Zero-range trimers of two identical ¹⁷⁴Yb bosons and one ³⁹K atom

Two identical ¹⁷⁴Yb bosons and one ³⁹K atom are at rest in the continuum, with orbital angular momentum L = 0. Units are such that ħ²/2m = 13/58 and 1. The ¹⁷⁴Yb–³⁹K and ¹⁷⁴Yb–¹⁷⁴Yb pairs have zero-range s-wave forces, which act only while the third particle's wave number q is below Λ = 1. The scattering length is a₁ = −30, −200, −3000, ∞, 1000, 100 or 40 for the first, with a₂ = −300. Enclose the trimers' energies E = −B.

Bounds and ranges are rounded outwards (lower ends down, upper ends up), with λ and each entry of Schur's maximum rounded up. Percentage excesses come from the printed bounds.

Counting levels. Below the dimer threshold, the number of levels under −B equals the number of eigenvalues above 1 of the Skorniakov–Ter-Martirosian kernel K(q, q′) on 0 < q < Λ (Birman–Schwinger). With k = ħ²/2m, a pair ij and its spectator l have kinetic energy κp² + νq², where κ = kᵢ + kⱼ and ν = kₗ + kᵢkⱼ/κ, and d(q) is the pair's inverse scattering amplitude. Passing a particle k from a pair κ to a pair κ′ contributes w/(π sin φ) times the Legendre function Q₀(z) = artanh(1/z), where sin φ = k/√(κκ′) and w counts the exchanges:
¹⁷⁴Yb–³⁹K has κ = 71/58 and ν ≈ 0.4072, so d₁(q) = √(0.3327q² + (58/71)B) − 1/a₁;
¹⁷⁴Yb–¹⁷⁴Yb has κ = 13/29 and ν = 129/116, so d₂(q) = √((129/52)q² + (29/13)B) − 1/a₂;
w = 1 and sin φ ≈ 0.8169 give K₁₁ ≈ 0.3897 Q₀[((71/58)q² + (71/58)q′² + B)/(2qq′)]/√(d₁(q) d₁(q′));
w = √2 and sin φ ≈ 0.3026 give K₁₂ ≈ 1.488 Q₀[((13/29)q² + (71/58)q′² + B)/((13/29)qq′)]/√(d₁(q) d₂(q′)).
K is symmetric, and its other blocks vanish. These decimals are rounded, and everything is calculated from the unrounded κ, ν and sin φ.

Scale invariance. At B = 1/a = 0 and without the cut-off, each block multiplies q^(is − 1/2) by 2w sinh(φs)/[s sin 2φ cosh(πs/2)], with q measured in units of √κ. At s = 0 these form the matrix [2.0290, 1.5074; 1.5074, 0], whose top eigenvalue is at most λ = 2.832. It falls to 1 at s₀ ∈ [1.16895, 1.16896], so when every a is infinite there is an Efimov tower, with energy ratios tending to exp(2π/s₀) ≈ 216. Since Q₀ is positive and falls as B grows, Schur's test rules out levels below −B if d(q) ≥ λq√(ν/κ) for all q < Λ. Take a₁ = −30. The worst q is Λ, so B ≤ max of κ(λΛ√(ν/κ) + 1/a)² − νΛ², that is of 2.73 and 7.80.

Sharper tests. A trace of K² or K⁴ below 1 also excludes levels. For two-sided bounds, K is interpolated at n Gauss points on each of about 7 panels (more at shallower depths). Analyticity bounds the error in the Hilbert–Schmidt norm by a δ ∝ 3⁻ⁿ, and no eigenvalue moves by more. For the lowest level:
test | B ≥ | B ≤ | its excess over the best lower bound | time
Schur's test | – | 7.80 | 23412% | <0.01 s
tr K² < 1 | – | 0.0416 | 25% | 0.07 s
tr K⁴ < 1 | – | 0.033479 | 0.92% | 0.07 s
n = 7, δ ≈ 0.075 | 0.021 | 0.049 | 48% | 0.1 s
n = 10, δ ≈ 0.0028 | 0.0326 | 0.0337 | 1.6% | 0.1 s
n = 14, δ ≈ 3.4×10⁻⁵ | 0.033167 | 0.033181 | 0.021% | 0.2 s
n = 19, δ ≈ 1.4×10⁻⁷ | 0.03317387 | 0.03317400 | 0.00039% | 0.2 s
At that level K's largest eigenvalues in size are about 1.000, −0.292, 0.197, 0.046 and −0.041; all but the 1 are slack in the traces. The leading eigenvector is 78% ¹⁷⁴Yb–³⁹K and 22% ¹⁷⁴Yb–¹⁷⁴Yb. As the depth below threshold shrinks, the three highest eigenvalues rise (uncertified; the trace runs over all, unrounded):
depth | first | second | third | tr K²
3 | 0.0499 | 0.00039 | 6.4×10⁻⁶ | 0.002669
0.3 | 0.4077 | 0.0299 | 0.00344 | 0.1807
0.03 | 1.024 | 0.2081 | 0.0501 | 1.187
0.003 | 1.431 | 0.4730 | 0.1612 | 2.509
0.0003 | 1.595 | 0.6671 | 0.2808 | 3.397
3×10⁻⁶ | 1.644 | 0.7734 | 0.3883 | 3.920
3×10⁻⁸ | 1.645 | 0.7772 | 0.3958 | 3.956

The spectrum, with n = 19 (14 for the last column) and up to five levels. Depths are measured from the threshold.
a₁ | threshold B | depths of the levels | any other is shallower than
−30 | 0 | [0.03317, 0.03318] | 4×10⁻¹⁰
−200 | 0 | [0.04223, 0.04224]; [7.874×10⁻⁵, 7.875×10⁻⁵] | 4×10⁻¹⁰
−3000 | 0 | [0.04383, 0.04384]; [0.0001754, 0.0001756]; [6.829×10⁻⁸, 6.831×10⁻⁸] | 4×10⁻¹⁰
∞ | 0 | [0.04395, 0.04396]; [0.0001837, 0.0001838]; [5.052×10⁻⁷, 5.053×10⁻⁷]; [6.888×10⁻¹⁰, 6.889×10⁻¹⁰] | 4×10⁻¹⁰
1000 | 1.224×10⁻⁶ | [0.04429, 0.04430]; [0.0002084, 0.0002085]; [1.886×10⁻⁶, 1.887×10⁻⁶] | 4×10⁻¹⁰
100 | 0.0001224 | [0.04736, 0.04737]; [0.0003970, 0.0003971]; [6.926×10⁻⁷, 6.927×10⁻⁷] | 1×10⁻⁸
40 | 0.0007651 | [0.05230, 0.05231]; [0.0005973, 0.0005974] | 8×10⁻⁸
At a₁ = −30, −200 and −3000 the trimer is Borromean, as no pair binds.